Anticommuting sets for an Ising–XXZ model on a bow tie

Each site has a spin ½ with Pauli matrices X, Y, Z, and a string is a product of these. Enclose the lowest eigenvalue E₀ of
  (a) H = Z₁Z₂ + 2Z₁Z₃ + 2Z₂Z₃ + 2Z₃Z₄ + 2Z₃Z₅ + Z₄Z₅ + 3X₃X₄ + 3Y₃Y₄ + 2X₁X₂ + 2Y₁Y₂
  (b) H = −2Z₁Z₂ − 2Z₁Z₃ − 2Z₂Z₃ − 2Z₃Z₄ − 2Z₃Z₅ − 2Z₄Z₅ + X₃X₄ + Y₃Y₄ + X₁X₂ + Y₁Y₂
  (c) H = 2Z₁Z₂ + 2Z₁Z₃ + Z₂Z₃ + 4Z₃Z₄ + 4Z₃Z₅ + 4Z₄Z₅ + 4X₃X₄ + 4Y₃Y₄ + 2X₁X₂ + 2Y₁Y₂

Bounds are rounded outwards (lower ones down, upper ones up). Percentages come from the rounded numbers as printed.

(a) Giving each term its own lowest eigenvalue, E₀ ≥ −20. These terms anticommute:
  Z₁Z₃ with X₃X₄, Y₃Y₄, X₁X₂, Y₁Y₂
  Z₂Z₃ with X₃X₄, Y₃Y₄, X₁X₂, Y₁Y₂
  Z₃Z₅ with X₃X₄, Y₃Y₄
  Z₄Z₅ with X₃X₄, Y₃Y₄
A sum Σ aP of mutually anticommuting strings squares to Σ a², so it is at least −√(Σ a²). Splitting the terms into such groups,
  2Y₁Y₂ + 2Z₁Z₃ ≥ −√(4 + 4) = −2√2
  2Z₂Z₃ + 3X₃X₄ ≥ −√(4 + 9) = −√13
  3Y₃Y₄ + 2Z₃Z₅ ≥ −√(9 + 4) = −√13
  2X₁X₂ + Z₁Z₂ + 2Z₃Z₄ + Z₄Z₅ ≥ −6 (term by term)
and E₀ ≥ −6 − 2√2 − 2√13 ≥ −16.0396.

Putting a = ⟨P⟩ gives Σ⟨P⟩² ≤ 1 on any such set. These inequalities can be added with weights, even where the sets overlap. The weighted sets
  2 × {Z₁Z₂}
  2 × {Z₁Z₃, X₁X₂}
  5 × {Z₁Z₃, Y₁Y₂}
  3 × {Z₂Z₃, X₁X₂}
  4 × {Z₂Z₃, X₃X₄}
  4 × {Z₃Z₄}
  7 × {Z₃Z₅, Y₃Y₄}
  3 × {Z₄Z₅, X₃X₄}
add up to 2⟨Z₁Z₂⟩² + 7⟨Z₁Z₃⟩² + 7⟨Z₂Z₃⟩² + 4⟨Z₃Z₄⟩² + 7⟨Z₃Z₅⟩² + 3⟨Z₄Z₅⟩² + 7⟨X₃X₄⟩² + 7⟨Y₃Y₄⟩² + 5⟨X₁X₂⟩² + 5⟨Y₁Y₂⟩² ≤ 30. By Cauchy–Schwarz, with each squared coupling divided by its coefficient in that sum,
  ⟨H⟩² ≤ 30·(1/2 + 4/7 + 4/7 + 4/4 + 4/7 + 1/3 + 9/7 + 9/7 + 4/5 + 4/5) = 1621/7,
so E₀ ≥ −15.2175.

For an upper bound, take these blocks side by side (unnormalized, with Z = 1 on ↑):
  |↑↓⟩ − |↓↑⟩ on sites 1 and 2, with ⟨Z₁⟩ = ⟨Z₂⟩ = 0, ⟨X₁X₂⟩ = ⟨Y₁Y₂⟩ = ⟨Z₁Z₂⟩ = −1
  5|↑↓⟩ − 6|↓↑⟩ on sites 3 and 4, with ⟨Z₃⟩ = −11/61, ⟨Z₄⟩ = 11/61, ⟨X₃X₄⟩ = ⟨Y₃Y₄⟩ = −60/61, ⟨Z₃Z₄⟩ = −1
  |↑⟩ on site 5, with ⟨Z₅⟩ = 1
A term's mean is the product of its parts' means in the blocks. This gives ⟨H⟩ = −1 + 2·(−1) + 2·(−11/61) + 11/61 + 3·(−60/61) + 3·(−60/61) + 2·(−1) + 2·(−1) = −798/61 ≤ −13.0819.

Hence −15.2175 ≤ E₀ ≤ −13.0819, a gap of 16% of the trial energy's depth below the spectrum's mean (at 0). Numerically (uncertified) E₀ ≈ −13.0828, so the lower bound has over 99% of the slack.

(b) Term by term, E₀ ≥ −16. Grouping the terms,
  X₁X₂ − 2Z₁Z₃ ≥ −√(1 + 4) = −√5
  Y₁Y₂ − 2Z₂Z₃ ≥ −√(1 + 4) = −√5
  X₃X₄ − 2Z₃Z₅ ≥ −√(1 + 4) = −√5
  Y₃Y₄ − 2Z₄Z₅ ≥ −√(1 + 4) = −√5
  −2Z₁Z₂ − 2Z₃Z₄ ≥ −4 (term by term)
and E₀ ≥ −4 − 4√5 ≥ −12.9443.

For an upper bound, take the uniform mixture with Z₁Z₂ = Z₁Z₃ = Z₃Z₅ = Z₄Z₅ = 1. Only products of the fixed strings have nonzero means, so ⟨Z₂Z₃⟩ = ⟨Z₃Z₄⟩ = 1, ⟨X₃X₄⟩ = ⟨Y₃Y₄⟩ = ⟨X₁X₂⟩ = ⟨Y₁Y₂⟩ = 0. This gives ⟨H⟩ = −2 − 2 − 2 − 2 − 2 − 2 = −12.

Hence −12.9443 ≤ E₀ ≤ −12, a gap of 7.9% of the trial energy's depth below the spectrum's mean (at 0). Numerically E₀ ≈ −12.0000, so the lower bound has all of the slack.

(c) Term by term, E₀ ≥ −29. Grouping the terms,
  2X₁X₂ + 2Z₁Z₃ ≥ −√(4 + 4) = −2√2
  2Y₁Y₂ + Z₂Z₃ ≥ −√(4 + 1) = −√5
  4X₃X₄ + 4Z₃Z₅ ≥ −√(16 + 16) = −4√2
  4Y₃Y₄ + 4Z₄Z₅ ≥ −√(16 + 16) = −4√2
  2Z₁Z₂ + 4Z₃Z₄ ≥ −6 (term by term)
and E₀ ≥ −6 − 10√2 − √5 ≥ −22.3783.

The weighted sets
  3 × {Z₁Z₂}
  1 × {Z₁Z₃, X₁X₂}
  4 × {Z₁Z₃, Y₁Y₂}
  3 × {Z₂Z₃, X₁X₂}
  6 × {Z₃Z₄}
  9 × {Z₃Z₅, Y₃Y₄}
  9 × {Z₄Z₅, X₃X₄}
add up to 3⟨Z₁Z₂⟩² + 5⟨Z₁Z₃⟩² + 3⟨Z₂Z₃⟩² + 6⟨Z₃Z₄⟩² + 9⟨Z₃Z₅⟩² + 9⟨Z₄Z₅⟩² + 9⟨X₃X₄⟩² + 9⟨Y₃Y₄⟩² + 4⟨X₁X₂⟩² + 4⟨Y₁Y₂⟩² ≤ 35. By Cauchy–Schwarz,
  ⟨H⟩² ≤ 35·(4/3 + 4/5 + 1/3 + 16/6 + 16/9 + 16/9 + 16/9 + 16/9 + 4/4 + 4/4) = 4487/9,
so E₀ ≥ −22.3284.

For an upper bound, take the uniform mixture with Z₁Z₂ = Y₁Y₂ = X₃X₄ = Y₃Y₄ = −1. Then ⟨Z₁Z₃⟩ = ⟨Z₂Z₃⟩ = ⟨Z₃Z₅⟩ = ⟨Z₄Z₅⟩ = 0, ⟨Z₃Z₄⟩ = ⟨X₁X₂⟩ = −1. This gives ⟨H⟩ = 2·(−1) + 4·(−1) + 4·(−1) + 4·(−1) + 2·(−1) + 2·(−1) = −18.

Hence −22.3284 ≤ E₀ ≤ −18, a gap of 24% of the trial energy's depth below the spectrum's mean (at 0). Numerically E₀ ≈ −18.0416, so the lower bound has over 99% of the slack.